Local energies for the spin-1/2 XXZ model on a graph of eight sites and 15 bonds

The bonds ⟨ij⟩ are 1–2, 1–3, 1–4, 2–3, 2–4, 2–5, 2–6, 3–4, 3–6, 3–7, 4–6, 4–8, 5–7, 5–8, 7–8. H = Σ J [Δ SᵢᶻSⱼᶻ − SᵢˣSⱼˣ − SᵢʸSⱼʸ], in the sector whose total Sᶻ is N below its maximum. Enclose the lowest eigenvalue E₀ for
  (a) N = 4; J = 4; Δ = −2
  (b) N = 4; J = 8 on 2–5, 3–7, 4–8, 5–7, 5–8, 7–8 and 4 elsewhere; Δ = 3

Bounds are rounded outwards (lower ones down, upper ones up). Percentages come from the rounded numbers as printed.

(a) No off-diagonal element is positive, so by Perron–Frobenius some ground state is nonnegative and has every symmetry. Up to the site permutations (2 3 4)(5 7 8), (1 6) and (2 3)(5 7), and flipping all spins, the amplitudes (with their weights) are ψ₁ on ↓↓↓↓↑↑↑↑ (4), ψ₂ on ↓↓↓↑↓↑↑↑ (24), ψ₃ on ↓↓↓↑↑↓↑↑ (6), ψ₄ on ↓↓↓↑↑↑↑↓ (12), ψ₅ on ↓↓↑↑↓↓↑↑ (6), ψ₆ on ↓↓↑↑↑↓↓↑ (12), ψ₇ on ↓↑↑↑↓↓↓↑ (6). The weight w counts the configurations that share an amplitude. H is symmetric for the squared norm Σ wψ², and ⟨H⟩ = Σ wψ(Hψ)/Σ wψ². On the amplitudes, H acts as
  (Hψ)₁ = −6ψ₁ − 6ψ₃ − 6ψ₄
  (Hψ)₂ = −4ψ₂ − 4ψ₄ − 2ψ₅ − 2ψ₆ − 2ψ₇
  (Hψ)₃ = −4ψ₁ − 10ψ₃ − 4ψ₆
  (Hψ)₄ = −2ψ₁ − 8ψ₂ + 6ψ₄ − 4ψ₆ − 2ψ₇
  (Hψ)₅ = −8ψ₂ + 2ψ₅ − 8ψ₆
  (Hψ)₆ = −4ψ₂ − 2ψ₃ − 4ψ₄ − 4ψ₅ + 6ψ₆ − 2ψ₇
  (Hψ)₇ = −8ψ₂ − 4ψ₄ − 4ψ₆ + 6ψ₇
The row sums are −18, −14, −18, −10, −14, −10, −10, so E₀ ≥ −18 (Gershgorin).

For any positive ψ, the lowest level is a weighted average of the entry-by-entry ratios Hψ/ψ, as the overlap of ψ with that nonnegative ground state shows. So the least ratio is a lower bound (Barta), while ⟨H⟩ is an upper bound. ψ = (3, 1, 3, 1, 1, 1, 1) gives Hψ = (−42, −14, −46, −14, −14, −14, −10), with ratios of about −14, −14, −15.33, −14, −14, −14, −10. The least gives E₀ ≥ −46/3 ≥ −15.3334, and ⟨H⟩ = (−504 − 336 − 828 − 168 − 84 − 168 − 60)/(36 + 24 + 54 + 12 + 6 + 12 + 6) = −14.32.

ψ = (9, 3, 10, 3, 3, 3, 3) gives Hψ = (−132, −42, −148, −42, −42, −44, −30), with ratios of about −14.67, −14, −14.8, −14, −14, −14.67, −10. The least gives E₀ ≥ −74/5 = −14.8, and ⟨H⟩ = (−4752 − 3024 − 8880 − 1512 − 756 − 1584 − 540)/(324 + 216 + 600 + 108 + 54 + 108 + 54) = −877/61 ≤ −14.3770.

ψ = (76, 19, 87, 21, 20, 22, 16) gives Hψ = (−1104, −276, −1262, −298, −288, −314, −228), with ratios of about −14.53, −14.53, −14.51, −14.19, −14.4, −14.27, −14.25. The least gives E₀ ≥ −276/19 ≥ −14.5264, and ⟨H⟩ = (−335616 − 125856 − 658764 − 75096 − 34560 − 82896 − 21888)/(23104 + 8664 + 45414 + 5292 + 2400 + 5808 + 1536) ≤ −14.4730.

Hence −14.5264 ≤ E₀ ≤ −14.4730, a gap of 0.63% of the trial energy's depth below the best unsymmetrized configuration (at −6). Numerically (uncertified) E₀ ≈ −14.4740, so the lower bound has 98% of the slack.

(b) Now
  (Hψ)₁ = 9ψ₁ − 6ψ₃ − 12ψ₄
  (Hψ)₂ = −13ψ₂ − 6ψ₄ − 2ψ₅ − 2ψ₆ − 2ψ₇
  (Hψ)₃ = −4ψ₁ + 11ψ₃ − 8ψ₆
  (Hψ)₄ = −4ψ₁ − 12ψ₂ − 35ψ₄ − 4ψ₆ − 2ψ₇
  (Hψ)₅ = −8ψ₂ + 3ψ₅ − 12ψ₆
  (Hψ)₆ = −4ψ₂ − 4ψ₃ − 4ψ₄ − 6ψ₅ − 27ψ₆ − 4ψ₇
  (Hψ)₇ = −8ψ₂ − 4ψ₄ − 8ψ₆ − 29ψ₇
The row sums are −9, −25, −1, −57, −17, −49, −49, so E₀ ≥ −57.

ψ = (2, 2, 1, 6, 2, 4, 5) gives Hψ = (−60, −84, −29, −268, −58, −176, −217), with ratios of about −30, −42, −29, −44.67, −29, −44, −43.4. The least gives E₀ ≥ −134/3 ≥ −44.6667, and ⟨H⟩ = (−480 − 4032 − 174 − 19296 − 696 − 8448 − 6510)/(16 + 96 + 6 + 432 + 24 + 192 + 150) = −9909/229 ≤ −43.2707.

ψ = (4, 5, 2, 16, 4, 10, 13) gives Hψ = (−168, −215, −74, −702, −148, −438, −561), with ratios of about −42, −43, −37, −43.875, −37, −43.8, −43.15. The least gives E₀ ≥ −351/8 = −43.875, and ⟨H⟩ = (−2688 − 25800 − 888 − 134784 − 3552 − 52560 − 43758)/(64 + 600 + 24 + 3072 + 96 + 1200 + 1014) ≤ −43.4975.

ψ = (13, 16, 6, 53, 11, 32, 41) gives Hψ = (−555, −694, −242, −2309, −479, −1394, −1785), with ratios of about −42.69, −43.375, −40.33, −43.57, −43.55, −43.56, −43.54. The least gives E₀ ≥ −2309/53 ≥ −43.5661, and ⟨H⟩ = (−28860 − 266496 − 8712 − 1468524 − 31614 − 535296 − 439110)/(676 + 6144 + 216 + 33708 + 726 + 12288 + 10086) ≤ −43.5218.

Hence −43.5661 ≤ E₀ ≤ −43.5218, a gap of 0.27% of the trial energy's depth below the best unsymmetrized configuration (at −27). Numerically E₀ ≈ −43.5228, so the lower bound has 98% of the slack.